# Onsager's bound, improved by the squares of the random-phase approximation: 6 electrons in 5 orbitals of the cation [CH2+]SN with its C–S bond stretched to 2.65 Å

The cation CH₄NS⁺ (SMILES [CH2+]SN), with its C–S bond stretched from 1.61 to 2.65 Å. We keep 6 electrons in 5 localized RHF/cc-pVDZ orbitals, and freeze the other 26. Filled in the mean field: 1 = σ(C–S), 2 = p(S), 3 = p(N). Empty: 4 = p(C), 5 = σ*(C–S). The exchange integrals (pq|pq) listed below are rounded up, to keep the repulsion positive.

H = Σ h_pq E_pq + ½ Σ (pq|rs) (E_pq E_rs − δ_qr E_ps), where E_pq = a†_p↑ a_q↑ + a†_p↓ a_q↓. It is defined by these rounded integrals, in millihartree, with h_pq = h_qp and (pq|rs) = (qp|rs) = (rs|pq). Any others are zero.
h11 = −2205, h22 = −2197, h33 = −2224, h44 = −1738, h55 = −2112, h15 = 120, h23 = −109, h24 = 28, h34 = −10
(11|11) = 535, (11|22) = 271, (11|33) = 194, (11|44) = 472, (11|55) = 365, (22|22) = 487, (22|33) = 281, (22|44) = 197, (22|55) = 387, (33|33) = 649, (33|44) = 152, (33|55) = 266, (44|44) = 603, (44|55) = 293, (55|55) = 416
(12|12) = 8, (13|13) = 1, (14|14) = 54, (15|15) = 104, (23|23) = 5, (24|24) = 7, (25|25) = 22, (34|34) = 2, (35|35) = 2, (45|45) = 13
(11|15) = 110, (11|23) = −2, (11|24) = 19, (11|34) = −11, (22|15) = −78, (22|23) = 1, (22|24) = −31, (22|34) = 3, (33|15) = −43, (33|23) = 12, (33|24) = −14, (33|34) = 23, (44|15) = 136, (44|23) = −3, (44|24) = 35, (44|34) = −17, (55|15) = −27, (55|24) = −11, (55|34) = −1
(12|13) = −1, (12|14) = 8, (12|25) = −10, (12|45) = 4, (13|14) = −3, (13|45) = −1, (14|35) = −1, (14|45) = 23, (15|23) = −1, (15|24) = 20, (15|34) = −7, (24|34) = −2, (25|35) = −1, (25|45) = −2

Proved bounds are rounded outwards, the gaps between them come from the printed numbers, and a number after “at most” is rounded up. Means, estimates and other approximate numbers below are rounded one at a time, so a list of them can miss its exact total in the last digit, and one that shows as zero may just be small. The bounds and gains that are used to compare choices come from unrounded coefficients, so a proof with rounded ones can differ from them. Choices that are combined are tuned again together, so their gains do not simply add.

The aim is to bound the lowest energy E of 6 electrons from below, by writing H as nonnegative operators plus a one-electron operator. Write E12 for E_pq with p = 1 and q = 2, n1 = E11, T12 = E12 + E21 and |A|² = A†A.

## The repulsion as a sum of squares

Measure the densities from their mean-field values: δn1 = n1 − 2, δn2 = n2 − 2, δn3 = n3 − 2, δn4 = n4 and δn5 = n5. Let X_pq be δn_p for p = q and T_pq for p < q, and W = ½ Σ (pq|rs) X_pq X_rs, summed over p ≤ q and r ≤ s. Then H − W = Σ h_pq E_pq + J − S. Here J is the mean field's Hartree potential less its Hartree energy, and S = ½ Σ (pr|rq) E_pq is the self-interaction:
J = −6326 + 2000 n1 + 2078 n2 + 2248 n3 + 1642 n4 + 2036 n5 − 22 T15 + 22 T23 − 52 T24 + 30 T34
S = 351 n1 + 264.5 n2 + 329.5 n3 + 339.5 n4 + 278.5 n5 + 48 T15 + 4.5 T23 + 5 T24 + 1.5 T34

Completing the square in each X in turn (a Cholesky factorization) writes W as a sum of squares of Hermitian operators, whose weights are all positive: δn1 268, δn2 175, δn3 242, δn4 91, δn5 24, T12 4.0, T13 0.44, T14 21, T15 7.8, T23 2.3, T24 0.25, T25 3.2, T34 0.086, T35 0.94, T45 1.4. Dropping W, as Onsager did, leaves
H ≥ −6326 − 556 n1 − 383.5 n2 − 305.5 n3 − 435.5 n4 − 354.5 n5 + 50 T15 − 91.5 T23 − 29 T24 + 18.5 T34
A one-electron operator is least when the lowest eigenvectors of its matrix are filled with two electrons each. Its eigenvalues, rounded down, are −567.8, −456.2, −428.4, −342.8 and −240, so E ≥ −6326 − 2·567.8 − 2·456.2 − 2·428.4 = −9230.8. Here and below, weights and slacks are shown rounded, but the weights' signs and the bounds on the eigenvalues were checked in exact arithmetic.

## A trial state

H is small enough to diagonalize numerically, so we use the ground state and its energy to choose a short trial state, allowing up to seven configurations and 26 determinants in all. For an upper bound, mix these configurations, where |2↑2↓0⟩ means a†_1↑ a†_1↓ a†_2↑ a†_3↑ a†_3↓ a†_4↓ acting on the vacuum, and so on:
φ1 = |22200⟩
φ2 = |02202⟩
φ3 = |02220⟩
φ4 = |↑↑2↓↓⟩ − 2|↑↓2↑↓⟩ + |↑↓2↓↑⟩ + |↓↑2↑↓⟩ − 2|↓↑2↓↑⟩ + |↓↓2↑↑⟩
φ5 = |2↑2↓0⟩ − |2↓2↑0⟩
φ6 = |↑220↓⟩ − |↓220↑⟩
φ7 = |↑2↑↓↓⟩ − 2|↑2↓↑↓⟩ + |↑2↓↓↑⟩ + |↓2↑↑↓⟩ − 2|↓2↑↓↑⟩ + |↓2↓↑↑⟩
The determinant |22200⟩ has the energy −2·2205 − 2·2197 − 2·2224 + 535 + 487 + 649 + 4·271 + 4·194 + 4·281 − 2·8 − 2·1 − 2·5 = −8625. By the Slater–Condon rules, the lower triangle of ⟨φi|H + 8625|φj⟩ is
φ1: 0
φ2: 104, 789
φ3: 54, 13, 538
φ4: 120, 96, −24, 3900
φ5: −2, 0, −16, 1272, 554
φ6: −4, −278, 46, −186, 72, 776
φ7: −42, −36, 6, 1158, 6, 60, 4980
Take ψ = 100 φ1 − 14 φ2 − 8 φ3 − 10 φ4 + 22 φ5 − 8 φ6 + 3 φ7. Then ⟨ψ|H + 8625|ψ⟩ = −411920 and ⟨ψ|ψ⟩ = 12664, so E ≤ −8625 − 411920/12664 ≤ −8657.5.

## Where the slack is

Dropping W treats every X as if it could stay at zero. But in |22200⟩ a transition density T_ia, from an orbital i to an emptier orbital a, has ⟨T_ia²⟩ = n_i − n_a, so the loss should be near ½ Σ (n_i − n_a)(ia|ia) = 54 + 104 + 7 + 22 + 2 + 2 = 191. The bounds are in fact about 573.3 apart, of which ⟨W⟩ in ψ is 187.4, and 385.8 is the one-electron operator's mean in ψ above its minimum. Rounding accounts for the remaining 0.1.

## Squares that nearly vanish on the ground state

The de-excitation E_ia gives zero on the mean-field state, so a square built around it wastes little. With a little T_ia added, w E_ia + c T_ia = (w + c) E_ia + c E_ai has the form of an annihilation operator of the random-phase approximation. For any C = Σ c_pq X_pq and w > 0,
|w E_ia + C|²/w = w E_ai E_ia + ½ (T_ia C + C T_ia) + C²/w + ½ [E_ai − E_ia, C].
The two middle terms come out of W. The commutator is a one-electron operator, by [E_pq, E_rs] = δ_qr E_ps − δ_ps E_rq. The first term has to be paid for by the gap between the two orbitals' levels, which are the coefficients of n_i and n_a in the bound on H above. The operator E_ai E_ia is at most 2, and vanishes if a is empty or i is full, so for any split w = u + v with u, v ≥ 0,
2u (2 − n_i) + 2v n_a − w E_ai E_ia ≥ 0.
Subtracting this from H raises level i by 2u and lowers level a by 2v. For an estimate take C = c T_ia alone. It uses up the term ½ K T_ia² of W, where K = (ia|ia), when c + c²/w = K/2, and its commutator c (n_a − n_i) then gains c for each electron that i has more than a. The levels meet when 2w + 2c reaches their gap Δ, which gives c = KΔ/(2K + 2Δ).

| excitation i → a | K | Δ | c | w | estimated gain |
| --- | --- | --- | --- | --- | --- |
| 1 → 4 | 54 | 120.5 | 18.6 | 42 | 37 |
| 1 → 5 | 104 | 201.5 | 34.3 | 66 | 69 |
| 2 → 4 | 7 | −52 | none | none | none |
| 2 → 5 | 22 | 29 | 6.3 | 8 | 13 |
| 3 → 4 | 2 | −130 | none | none | none |
| 3 → 5 | 2 | −49 | none | none | none |

Excitations that share an orbital have to share its distance from the Fermi level, so begin with the best set that share none, leaving out any that gains under a tenth as much as the largest. That is 1 → 5 alone, for an estimated gain of 69. Once T_ia² is used up, W can stay positive only if its other terms with T_ia go too. So each further X_pq enters C with about (ia|pq)/(1 + 2c/w), less whatever any other squares already take of that coupling. Since all the levels have to fit around one Fermi level, we take w and its split into u and v from a numerical optimization of every coefficient, and then tune them to suit this rule for C.

For 1 → 5 take u = 50 and v = 0:
200 − 100 n1 − 50 E51E15 ≥ 0
|50 E15 + C15|²/50 ≥ 0, with C15 = 31.4 T15 + 48 δn1 − 34 δn2 − 19 δn3 + 60 δn4 − 12 δn5 + 9 T24 − 3 T34
½ [E51 − E15, C15] = −31.4 n1 + 31.4 n5 + 30 T15

Subtract all these nonnegative operators from H. An exact Cholesky factorization confirms that what remains of W is still a sum of squares. Its terms in the T_ia² are roughly
27 T14² + 0.88 T15² + 1.9 T24² + 11 T25² + 0.82 T34² + 1.0 T35²
Dropping it leaves
H ≥ −6526 − 424.6 n1 − 383.5 n2 − 305.5 n3 − 435.5 n4 − 385.9 n5 + 20 T15 − 91.5 T23 − 29 T24 + 18.5 T34
Its eigenvalues, rounded down, are −456.2, −433.1, −428.4, −377.5 and −240, so E ≥ −6526 − 2·456.2 − 2·433.1 − 2·428.4 = −9161.4.

The lower bound is at most 503.9 below the upper bound. Evaluating each nonnegative part in ψ shows where that slack lies.

| part | slack |
| --- | --- |
| the bound on E51E15 | 5.1 |
| the square for 1 → 5 | 25.3 |
| what remains of W | 106.3 |
| the one-electron part | 367.2 |

## What to add next

- A square for another excitation takes its exchange integral out of W, but competes for the same gaps.
- The bound on E_ai E_ia is loose when both electrons have moved from i to a. Squares of pair operators can put that slack to use. A plain square leaves a loss of K − 2c = K²/(K + Δ), which is roughly twice the pair's true correlation energy, so they should win back about half of that.
- Any sum q of the δn is an integer, so q(q + 1) ≥ 0 and q(q − 1) ≥ 0. Subtracting a multiple of the first spends some of W to lower those orbitals' levels, and of the second to raise them, which can leave more room for u and v.
- A leftover term in T_ia lets the one-electron part mix i and a without paying any repulsion. Centring the squares on another density adds that density's potential, which can cancel the term.

With every coefficient optimized numerically, the inequalities used so far would give about −9156.4. The table has a selection of candidates. The last column is how much each candidate would add to that, optimized in the same way (computed, not proved).

| candidate | evidence | gain |
| --- | --- | --- |
| a square for 1 → 4 | what remains of W's T14² term is 38 in ψ, and level 4 is now 11 below level 1 | 5.5 |
| a square for 2 → 4 | what remains of W's T24² term is 4 in ψ, and level 4 is now 52 below level 2 | 0.6 |
| a square for 2 → 5 | what remains of W's T25² term is 19 in ψ, and level 5 is now 2 below level 2 | 1.6 |
| a square for 3 → 4 | what remains of W's T34² term is 1 in ψ, and level 4 is now 130 below level 3 | 1.2 |
| a square for 3 → 5 | what remains of W's T35² term is 2 in ψ, and level 5 is now 80 below level 3 | 3.2 |
| pair squares for 1 → 5 | ½ K²/(K + Δ) ≈ 17.7 | 23.9 |
| a downward shift of level 3 | now at −306 | 38.1 |
| an upward shift of level 4 | now at −436 | 50.6 |
| new centres | T24 has the coefficient −29, and level 4 is now 52 below level 2 | 313.5 |

Go through the best candidates in order of gain, keeping each that still adds enough to those already kept, up to three now and two more in a second and last round. What counts as enough is set afresh in each round, from its best gain and the distance to the upper bound. Take new centres, for a bound of about −8842.9.

After that the others would add: a square for 1 → 4, 7.8; a square for 2 → 4, 13.9; a square for 2 → 5, 1.2; a square for 3 → 4, 9.4; a square for 3 → 5, 0.9; pair squares for 1 → 5, 8.9; a downward shift of level 3, 6.4; an upward shift of level 4, 6.0. None of these is much more than a tenth of the distance to the upper bound, so stop there.

## The improved proof

Start again from Onsager's form of H, with new weights and with operators D in place of the C. The weights are found as before, and the D follow the same rule as the C. With that rule and the rounding, the proof can fall short of the optimized bound.

For 1 → 5 take u = 62 and v = 0:
248 − 124 n1 − 62 E51E15 ≥ 0
|62 E15 + D15|²/62 ≥ 0, with D15 = 33.6 T15 + 52.7 δn1 − 37.4 δn2 − 20.6 δn3 + 65.2 δn4 − 12.9 δn5 − 0.5 T23 + 9.6 T24 − 3.4 T34
½ [E51 − E15, D15] = −33.6 n1 + 33.6 n5 + 32.8 T15

To recentre, replace each X by X − x in the D and in what remains of W, and each E_ia in its square by E_ia − x_ia/2. These squares stay nonnegative, and the commutators don't change. The x are tuned numerically along with the weights, and x_ia tends to have the opposite sign to the leftover coefficient of T_ia:
−0.22 for δn1, −0.42 for δn2, −0.32 for δn3, 0.36 for δn4, 0.62 for δn5, −0.7 for T15, 0.78 for T23, 1.04 for T24, −0.68 for T34
The old squares minus the new ones is linear in the X, and joins the one-electron part. It is Σ (pq|rs) x_pq (X_rs − ½ x_rs) + ½ Σ w x_ia (T_ia − ½ x_ia). That comes to
149.018 + 51.3 n1 − 22.12 n2 − 139.48 n3 + 113.94 n4 + 43.58 n5 − 15.18 T15 − 0.3 T23 + 13.74 T24 − 11.48 T34

Subtract all these nonnegative operators from H. An exact Cholesky factorization confirms that what remains of W is still a sum of squares. Its terms in the T_ia² are roughly
27 T14² + 0.19 T15² + 2.0 T24² + 11 T25² + 0.81 T34² + 1.0 T35²
Dropping it leaves
H ≥ −6424.982 − 347.1 n1 − 405.62 n2 − 444.98 n3 − 321.56 n4 − 344.52 n5 + 2.02 T15 − 91.8 T23 − 15.26 T24 + 7.02 T34
Its eigenvalues, rounded down, are −519.3, −348.3, −343.5, −343.5 and −309.5, so E ≥ −6424.982 − 2·519.3 − 2·348.3 − 2·343.5 = −8847.182.

The lower bound is at most 189.7 below the upper bound. Evaluating each nonnegative part in ψ shows where that slack lies.

| part | slack |
| --- | --- |
| the bound on E51E15 | 6.4 |
| the square for 1 → 5 | 20.5 |
| what remains of W | 137.9 |
| the one-electron part | 24.9 |

## Result

So, rounding outwards, −8847.2 ≤ E ≤ −8657.5 is proved for this Hamiltonian. The window is 189.7 millihartree wide, against the 32.5 by which the upper bound lies below the mean-field determinant. Diagonalizing in floating point gives E ≈ −8678.6, which isn't part of the proof.

# The same method for 6 electrons in 5 orbitals of methoxyamine

Methoxyamine (CH₅NO, SMILES CON). Bond lengths in Å: O–N 1.43; N–H8 1.02. We keep 6 electrons in 5 delocalized RHF/cc-pVDZ orbitals, named by their main parts, and freeze the other 20. Filled in the mean field: 1 = σ(O–N) + σ(N–H8) + sp(N), 2 = σ(O–N) − σ(N–H8), 3 = sp(N). Empty: 4 = σ*(O–N), 5 = σ*(N–H8).

H = Σ h_pq E_pq + ½ Σ (pq|rs) (E_pq E_rs − δ_qr E_ps), where E_pq = a†_p↑ a_q↑ + a†_p↓ a_q↓. It is defined by these rounded integrals, in millihartree, with h_pq = h_qp and (pq|rs) = (qp|rs) = (rs|pq). Any others are zero.
h11 = −3728, h22 = −3288, h33 = −3153, h44 = −2701, h55 = −2415, h12 = 58, h13 = −46, h14 = 390, h15 = −283, h23 = −2, h24 = 195, h25 = 381, h34 = −62, h35 = 108, h45 = −55
(11|11) = 668, (11|22) = 587, (11|33) = 549, (11|44) = 626, (11|55) = 541, (22|22) = 584, (22|33) = 509, (22|44) = 565, (22|55) = 548, (33|33) = 672, (33|44) = 526, (33|55) = 516, (44|44) = 698, (44|55) = 464, (55|55) = 650
(12|12) = 160, (13|13) = 71, (14|14) = 122, (15|15) = 63, (23|23) = 32, (24|24) = 110, (25|25) = 106, (34|34) = 40, (35|35) = 44, (45|45) = 29
(11|12) = 12, (11|13) = −9, (11|14) = −83, (11|15) = 71, (11|23) = 1, (11|25) = −65, (11|34) = −3, (11|35) = −20, (11|45) = −5, (22|12) = −20, (22|13) = −17, (22|14) = −27, (22|15) = 43, (22|23) = 4, (22|24) = −12, (22|25) = −50, (22|34) = 5, (22|35) = −4, (22|45) = 10, (33|12) = −33, (33|13) = 67, (33|14) = −96, (33|15) = 60, (33|23) = −8, (33|24) = −75, (33|25) = −106, (33|34) = 26, (33|35) = −38, (33|45) = 24, (44|12) = 99, (44|13) = −13, (44|14) = −34, (44|15) = 70, (44|23) = −20, (44|24) = 43, (44|25) = −80, (44|34) = −14, (44|35) = −45, (44|45) = 26, (55|12) = −122, (55|13) = −14, (55|14) = −76, (55|15) = 20, (55|23) = 35, (55|24) = −79, (55|25) = −19, (55|34) = 28, (55|35) = 20, (55|45) = −20
(12|13) = −3, (12|14) = 37, (12|15) = −3, (12|23) = −22, (12|24) = 74, (12|25) = −7, (12|34) = −39, (12|35) = −38, (12|45) = 28, (13|14) = −17, (13|15) = 7, (13|23) = −16, (13|24) = −29, (13|25) = −32, (13|34) = −13, (13|35) = −1, (13|45) = 18, (14|15) = −27, (14|23) = −20, (14|24) = 78, (14|25) = 41, (14|34) = −21, (14|35) = 20, (14|45) = 15, (15|23) = −17, (15|24) = 2, (15|25) = −65, (15|34) = 15, (15|35) = −16, (15|45) = 2, (23|24) = −14, (23|25) = 16, (23|34) = −5, (23|35) = −7, (23|45) = −11, (24|25) = 28, (24|34) = −32, (24|35) = −3, (24|45) = −3, (25|34) = −15, (25|35) = 37, (25|45) = −29, (34|35) = 3, (34|45) = −6, (35|45) = −11

The aim is to bound the lowest energy E of 6 electrons from below, by writing H as nonnegative operators plus a one-electron operator.

## The repulsion as a sum of squares

Measure the densities from their mean-field values: δn1 = n1 − 2, δn2 = n2 − 2, δn3 = n3 − 2, δn4 = n4 and δn5 = n5. Then H − W = Σ h_pq E_pq + J − S.
J = −10428 + 3608 n1 + 3360 n2 + 3460 n3 + 3434 n4 + 3210 n5 − 82 T12 + 82 T13 − 412 T14 + 348 T15 − 6 T23 − 174 T24 − 442 T25 + 56 T34 − 124 T35 + 58 T45
S = 542 n1 + 496 n2 + 429.5 n3 + 499.5 n4 + 446 n5 − 5.5 T12 − 0.5 T13 − 27 T14 + 49 T15 − T23 + 17 T24 − 41 T25 − 15 T34 − 0.5 T35 + 5 T45

Completing the square in each X in turn (a Cholesky factorization) writes W as a sum of squares of Hermitian operators, whose weights are all positive: δn1 334, δn2 34, δn3 105, δn4 54, δn5 46, T12 20, T13 19, T14 24, T15 16, T23 7.1, T24 2.7, T25 4.4, T34 1.5, T35 3.4, T45 0.30. Dropping W, as Onsager did, leaves
H ≥ −10428 − 662 n1 − 424 n2 − 122.5 n3 + 233.5 n4 + 349 n5 − 18.5 T12 + 36.5 T13 + 5 T14 + 16 T15 − 7 T23 + 4 T24 − 20 T25 + 9 T34 − 15.5 T35 − 2 T45
Its eigenvalues, rounded down, are −666.1, −423.6, −120.5, 233.7 and 350.2, so E ≥ −10428 − 2·666.1 − 2·423.6 − 2·120.5 = −12848.4.

## A trial state

H is small enough to diagonalize numerically, so we use the ground state and its energy to choose a short trial state, allowing up to seven configurations and 26 determinants in all. For an upper bound, mix these configurations, where |↑↓220⟩ means a†_1↑ a†_2↓ a†_3↑ a†_3↓ a†_4↑ a†_4↓ acting on the vacuum, and so on:
φ1 = |22200⟩
φ2 = |20220⟩
φ3 = |↑↓220⟩ − |↓↑220⟩
φ4 = |02220⟩
φ5 = |20202⟩
φ6 = |↑↓202⟩ − |↓↑202⟩
φ7 = |↑↑2↓↓⟩ + |↑↓2↑↓⟩ − 2|↑↓2↓↑⟩ − 2|↓↑2↑↓⟩ + |↓↑2↓↑⟩ + |↓↓2↑↑⟩
The determinant |22200⟩ has the energy −2·3728 − 2·3288 − 2·3153 + 668 + 584 + 672 + 4·587 + 4·549 + 4·509 − 2·160 − 2·71 − 2·32 = −12360. By the Slater–Condon rules, the lower triangle of ⟨φi|H + 12360|φj⟩ is
φ1: 0
φ2: 110, 1572
φ3: −156, 280, 3880
φ4: 122, 160, 216, 2066
φ5: 106, 29, 0, 0, 1826
φ6: 130, 0, 58, 0, −318, 4550
φ7: −246, 168, 288, −78, −78, −318, 23682
Take ψ = 100 φ1 − 7 φ2 + 5 φ3 − 6 φ4 − 6 φ5 − 3 φ6 + φ7. Then ⟨ψ|H + 12360|ψ⟩ = −357592 and ⟨ψ|ψ⟩ = 10201, so E ≤ −12360 − 357592/10201 ≤ −12395.0.

## Where the slack is

Dropping W treats every X as if it could stay at zero. But in |22200⟩ a transition density T_ia, from an orbital i to an emptier orbital a, has ⟨T_ia²⟩ = n_i − n_a, so the loss should be near ½ Σ (n_i − n_a)(ia|ia) = 122 + 63 + 110 + 106 + 40 + 44 = 485. The bounds are in fact about 453.4 apart, of which ⟨W⟩ in ψ is 418.8, and 34.6 is the one-electron operator's mean in ψ above its minimum.

## Squares that nearly vanish on the ground state

| excitation i → a | K | Δ | c | w | estimated gain |
| --- | --- | --- | --- | --- | --- |
| 1 → 4 | 122 | 895.5 | 53.7 | 394 | 107 |
| 1 → 5 | 63 | 1011 | 29.7 | 476 | 59 |
| 2 → 4 | 110 | 657.5 | 47 | 282 | 94 |
| 2 → 5 | 106 | 773 | 46.6 | 340 | 93 |
| 3 → 4 | 40 | 356 | 18 | 160 | 36 |
| 3 → 5 | 44 | 471.5 | 20 | 216 | 40 |

Excitations that share an orbital have to share its distance from the Fermi level, so begin with the best set that share none, leaving out any that gains under a tenth as much as the largest. That is 1 → 4 and 2 → 5, for an estimated gain of 200. Once T_ia² is used up, W can stay positive only if its other terms with T_ia go too. So each further X_pq enters C with about (ia|pq)/(1 + 2c/w), less whatever any other squares already take of that coupling.

For 1 → 4 take u = 240 and v = 0:
960 − 480 n1 − 240 E41E14 ≥ 0
|240 E14 + C14|²/240 ≥ 0, with C14 = 49.6 T14 − 55 δn1 − 16 δn2 − 62 δn3 − 19 δn4 − 53 δn5 + 27 T12 − 10 T13 − 15 T15 − 15 T23 + 54 T24 + 15 T25 − 14 T34 + 12 T35 + 13 T45
½ [E41 − E14, C14] = −49.6 n1 + 49.6 n4 − 27 T12 + 7 T13 − 18 T14 − 6.5 T15 + 13.5 T24 − 5 T34 − 7.5 T45

For 2 → 5 take u = 180 and v = 48:
720 − 360 n2 + 96 n5 − 228 E52E25 ≥ 0
|228 E25 + C25|²/228 ≥ 0, with C25 = 43.6 T25 − 42 δn1 − 35 δn2 − 71 δn3 − 56 δn4 − 9 δn5 − 7 T12 − 22 T13 + 14.3 T14 − 46 T15 + 13 T23 + 15 T24 − 10 T34 + 26 T35 − 22 T45
½ [E52 − E25, C25] = −43.6 n2 + 43.6 n5 + 23 T12 − 3.5 T15 − 13 T23 + 11 T24 − 13 T25 + 6.5 T35 + 7.5 T45

Subtract all these nonnegative operators from H. An exact Cholesky factorization confirms that what remains of W is still a sum of squares. Its terms in the T_ia² are roughly
0.25 T14² + 21 T15² + 42 T24² + 0.12 T25² + 19 T34² + 18 T35²
Dropping it leaves
H ≥ −12108 − 132.4 n1 − 20.4 n2 − 122.5 n3 + 183.9 n4 + 209.4 n5 − 14.5 T12 + 29.5 T13 + 23 T14 + 26 T15 + 6 T23 − 20.5 T24 − 7 T25 + 14 T34 − 22 T35 − 2 T45
Its eigenvalues, rounded down, are −162.1, −100, −21.5, 188.5 and 212.8, so E ≥ −12108 − 2·162.1 − 2·100 − 2·21.5 = −12675.2.

The lower bound is at most 280.2 below the upper bound.

| part | slack |
| --- | --- |
| the bound on E41E14 | 3.9 |
| the square for 1 → 4 | 22.6 |
| the bound on E52E25 | 7.5 |
| the square for 2 → 5 | 27.1 |
| what remains of W | 192.2 |
| the one-electron part | 26.9 |

## What to add next

With every coefficient optimized numerically, the inequalities used so far would give about −12670.4. The table has a selection of candidates. The last column is how much each candidate would add to that, optimized in the same way (computed, not proved).

| candidate | evidence | gain |
| --- | --- | --- |
| a square for 1 → 5 | what remains of W's T15² term is 42 in ψ, and level 5 is now 342 above level 1 | 40.9 |
| a square for 2 → 4 | what remains of W's T24² term is 71 in ψ, and level 4 is now 204 above level 2 | 73.2 |
| a square for 3 → 4 | what remains of W's T34² term is 37 in ψ, and level 4 is now 306 above level 3 | 31.4 |
| a square for 3 → 5 | what remains of W's T35² term is 37 in ψ, and level 5 is now 332 above level 3 | 35.7 |
| pair squares for 1 → 4 | ½ K²/(K + Δ) ≈ 7.3 | 6.5 |
| pair squares for 2 → 5 | ½ K²/(K + Δ) ≈ 6.4 | 5.9 |
| a downward shift of level 2 | now at −20 | 0.2 |
| an upward shift of level 4 | now at 184 | 0.4 |
| new centres | T24 has the coefficient −21, and level 4 is now 204 above level 2 | 12.4 |

Take a square for 2 → 4, a square for 1 → 5 and a square for 3 → 5, for a bound of about −12523.7.

After that the others would add: a square for 3 → 4, 23.7; pair squares for 1 → 4, 6.5; pair squares for 2 → 5, 6.5; a downward shift of level 2, 0.2; an upward shift of level 4, 1.2; new centres, 7.4.

Take a square for 3 → 4 as well, for a bound of about −12500.0.

## The improved proof

Start again from Onsager's form of H, with new weights and with operators D in place of the C.

For 1 → 4 take u = 190 and v = 0:
760 − 380 n1 − 190 E41E14 ≥ 0
|190 E14 + D14|²/190 ≥ 0, with D14 = 45.4 T14 − 53 δn1 − 13 δn2 − 49 δn3 − 22 δn4 − 42 δn5 + 17 T12 − 7 T13 − 10.1 T15 − 14 T23 + 29.3 T24 + 13.6 T25 − 8.2 T34 + 9.4 T35 + 13 T45
½ [E41 − E14, D14] = −45.4 n1 + 45.4 n4 − 14.65 T12 + 4.1 T13 − 15.5 T14 − 6.5 T15 + 8.5 T24 − 3.5 T34 − 5.05 T45

For 2 → 5 take u = 94 and v = 47:
376 − 188 n2 + 94 n5 − 141 E52E25 ≥ 0
|141 E25 + D25|²/141 ≥ 0, with D25 = 37.3 T25 − 30 δn1 − 26 δn2 − 54 δn3 − 42 δn4 − 5 δn5 − 8 T12 − 20 T13 + 10.1 T14 − 22.8 T15 + 11 T23 + 8 T24 − 5.1 T34 + 16 T35 − 20 T45
½ [E52 − E25, D25] = −37.3 n2 + 37.3 n5 + 11.4 T12 − 4 T15 − 8 T23 + 10 T24 − 10.5 T25 + 5.5 T35 + 4 T45

For 2 → 4 take u = 140 and v = 0:
560 − 280 n2 − 140 E42E24 ≥ 0
|140 E24 + D24|²/140 ≥ 0, with D24 = 38.6 T24 + 11 δn1 − 4 δn2 − 35 δn3 + 32 δn4 − 41 δn5 + 42 T12 − 17 T13 + 21.6 T14 + 2.9 T15 − 7 T23 + 8 T25 − 14 T34 − 3.3 T35 − 4 T45
½ [E42 − E24, D24] = −38.6 n2 + 38.6 n4 − 10.8 T12 + 21 T14 + 7 T23 − 18 T24 + 2 T25 − 3.5 T34 + 4 T45

For 1 → 5 take u = 130 and v = 0:
520 − 260 n1 − 130 E51E15 ≥ 0
|130 E15 + D15|²/130 ≥ 0, with D15 = 22.8 T15 + 41 δn1 + 25 δn2 + 27 δn3 + 39 δn4 + 12 δn5 − 4 T12 + 2 T13 − 6.9 T14 − 11 T23 + 2.7 T24 − 21 T25 + 6.9 T34 − 4.8 T35 − 2 T45
½ [E51 − E15, D15] = −22.8 n1 + 22.8 n5 + 10.5 T12 + 2.4 T13 + T14 + 14.5 T15 − 2 T25 + T35 − 3.45 T45

For 3 → 5 take u = 49 and v = 9:
196 − 98 n3 + 18 n5 − 58 E53E35 ≥ 0
|58 E35 + D35|²/58 ≥ 0, with D35 = 15.3 T35 − 3 δn1 + 3 δn2 − 14 δn3 − 18 δn4 + 16 δn5 − 23 T12 + 3 T13 + 2.9 T14 − 2.2 T15 − 6 T23 − 1.4 T24 + 6.6 T25 + 1.7 T34 − 5 T45
½ [E53 − E35, D35] = −15.3 n3 + 15.3 n5 + 1.1 T13 + 1.5 T15 − 3.3 T23 − 3 T25 + 2.5 T34 − 15 T35 + 0.85 T45

For 3 → 4 take u = 47 and v = 0:
188 − 94 n3 − 47 E43E34 ≥ 0
|47 E34 + D34|²/47 ≥ 0, with D34 = 13.5 T34 − 7 δn1 − δn2 + 6 δn3 − 10 δn4 + 9 δn5 − 18 T12 − 12 T13 − 2 T14 + 2.5 T15 − 3 T23 − 4.7 T24 − 1.7 T25 + 1.4 T35 − 4 T45
½ [E43 − E34, D34] = −13.5 n3 + 13.5 n4 + T13 − 6 T14 + 2.35 T23 − 1.5 T24 + 8 T34 + 2 T35 + 0.7 T45

Subtract all these nonnegative operators from H. An exact Cholesky factorization confirms that what remains of W is still a sum of squares. Its terms in the T_ia² are roughly
0.099 T14² + 0.20 T15² + 0.23 T24² + 0.20 T25² + 0.27 T34² + 0.087 T35²
Dropping it leaves
H ≥ −13028 + 46.2 n1 + 119.9 n2 + 98.3 n3 + 136 n4 + 161.6 n5 − 14.95 T12 + 27.9 T13 + 4.5 T14 + 10.5 T15 − 5.05 T23 + 5 T24 − 6.5 T25 + 5.5 T34 − 9 T35 − 3.05 T45
Its eigenvalues, rounded down, are 31.2, 101.2, 127.2, 137.3 and 164.9, so E ≥ −13028 + 2·31.2 + 2·101.2 + 2·127.2 = −12508.8.

The lower bound is at most 113.8 below the upper bound.

| part | slack |
| --- | --- |
| the bound on E41E14 | 3.1 |
| the square for 1 → 4 | 14.7 |
| the bound on E52E25 | 4.2 |
| the square for 2 → 5 | 18.8 |
| the bound on E42E24 | 4.8 |
| the square for 2 → 4 | 14.7 |
| the bound on E51E15 | 3.6 |
| the square for 1 → 5 | 12.9 |
| the bound on E53E35 | 0.2 |
| the square for 3 → 5 | 9.9 |
| the bound on E43E34 | 0.0 |
| the square for 3 → 4 | 9.2 |
| what remains of W | 5.6 |
| the one-electron part | 11.9 |
| rounding of the total and of the rows above | 0.2 |

## Result

So −12508.8 ≤ E ≤ −12395.0 is proved for this Hamiltonian. The window is 113.8 millihartree wide, against the 35 by which the upper bound lies below the mean-field determinant. Diagonalizing in floating point gives E ≈ −12406.5, which isn't part of the proof.